An exciton in a square quantum well in a magnetic field

An electron and a hole with m_h/m_e = 1.5 lie between hard walls at z = 0 and 0.25. With p their relative momentum in the plane and r their distance, H = ½(p + A)² − 0.3∂²/∂z_e² − 0.2∂²/∂z_h² − 1/r, and A = 0.25(−y, x), in effective atomic units. In the continuum, enclose E, the lowest level with L_z = 0 that is even about the midplane, measured from 8π² + 0.25.

Bounds are rounded outwards (lower ones down, upper ones up), with the costs Δ rounded down, and θ and the lowest K up. Percentages come from the printed bounds, and the one after “at most” is rounded up.

With ρ the distance in the plane, 1/r ≤ 1/ρ, and dropping the diamagnetic term gives the two-dimensional level n = 1/2, E ≥ −2 − 0.25, the last term being B(L_z − 1)/2.

Subband n is sin(nπz/0.25). The next six pairs of electron and hole subbands of even parity, (2, 2), (1, 3), (3, 1), (2, 4), (3, 3) and (1, 5), cost 3, 16/5, 24/5, 39/5, 8 and 48/5 times 8π² more than the lowest, or at least Δ = 236, 252, 378, 615, 631 and 757. Hydrogen's ground state and the diamagnetic inequality give ⟨1/r⟩ ≤ √(2⟨K⟩) for the whole kinetic energy K. The ratio of that bound to K's excess over the threshold falls as K grows. So in the higher subbands it is greatest at their lowest K, about 317, where it's √634/236 ≤ θ = 0.11. So 0.89Δ is left after the attraction. Let V(ρ) be the elements of 1/r from the lowest subband, with V₁ the diagonal one. Keeping that subband alone, the planar well of depth V₁ bounds E from above. Completing a square with each higher subband's remaining cost gives the deeper well W = V₁ + ΣV²/(0.89Δ), which bounds it from below. The table shows three of the V. Its W sums five, unrounded, and charges the rest of the variance to the sixth Δ.
ρ | 1/ρ | V₁ | V to (2, 2) | V to (1, 3) | V to (3, 1) | variance of 1/r | W | 0.93/ρ + 0.17 + 0.03125ρ²
0.01 | 100 | 32.1 | 13 | −6.7 | −6.7 | 650 | 33.8 | 93.2
0.02 | 50.0 | 24.1 | 7.9 | −4.2 | −4.2 | 180 | 24.7 | 46.7
0.03 | 33.3 | 19.7 | 5.4 | −2.9 | −2.9 | 69 | 19.9 | 31.2
0.05 | 20.0 | 14.5 | 2.9 | −1.6 | −1.6 | 17 | 14.6 | 18.8
0.09 | 11.1 | 9.51 | 1.1 | −0.63 | −0.63 | 2.2 | 9.52 | 10.5
0.2 | 5.00 | 4.78 | 0.19 | −0.11 | −0.11 | 0.062 | 4.79 | 4.82
0.3 | 3.33 | 3.26 | 0.065 | −0.038 | −0.038 | 0.0073 | 3.26 | 3.27
0.5 | 2.00 | 1.98 | 0.015 | −0.0090 | −0.0090 | 4.1e-4 | 1.98 | 2.04
0.9 | 1.11 | 1.11 | 0.0027 | −0.0016 | −0.0016 | 1.3e-5 | 1.11 | 1.23
1 | 1.00 | 0.998 | 0.0020 | −0.0012 | −0.0012 | 6.9e-6 | 0.998 | 1.13
The last column is proved to exceed W, so E ≥ −0.25 − 0.17 − 0.93²/(2·0.5²) ≥ −2.15. The mean squared separation along z is 0.0625·(1/6 − 1/π²) ≈ 0.00408, so far out V₁ ≈ 1/ρ − 0.00204/ρ³.

Fine staircases put V₁'s level between −1.77769 and −1.77459, so E ≤ −1.77459. All the V² add up to the variance of 1/r in the lowest subband, so W's sum can stop after a few terms, with the remainder charged to the next Δ:
terms | next Δ | lower | gap/binding | seconds
0 | 236 | −1.78709 | 0.70% | 0.6
1 | 252 | −1.78665 | 0.68% | 0.6
2 | 378 | −1.78476 | 0.57% | 0.6
3 | 615 | −1.78349 | 0.50% | 0.7
5 | 757 | −1.78320 | 0.49% | 0.7
So one subband misses at most 0.49% of the binding energy, which is taken at the upper bound. The staircases' own error is 36% of the last gap.

The one-subband state has ⟨ρ⟩ ≈ 0.597 and ⟨V₁⟩ ≈ 2.82, and ⟨V²⟩/Δ is 0.54/236 ≈ 0.0023 for (2, 2), 0.15/252 ≈ 6.0e-4 for (1, 3), 0.15/378 ≈ 4.0e-4 for (3, 1), 0.053/615 ≈ 8.6e-5 for (2, 4) and 0.22/631 ≈ 3.5e-4 for (3, 3) (uncertified).

Scaling the width, with each E measured from its own subband:
width | θ | lower | upper | gap/binding
0.075 | 0.032 | −2.04870 | −2.04638 | 0.11%
0.15 | 0.064 | −1.91591 | −1.91126 | 0.24%
0.2 | 0.085 | −1.84471 | −1.83821 | 0.35%
0.25 | 0.11 | −1.78320 | −1.77459 | 0.49%
0.3 | 0.13 | −1.7292 | −1.7182 | 0.64%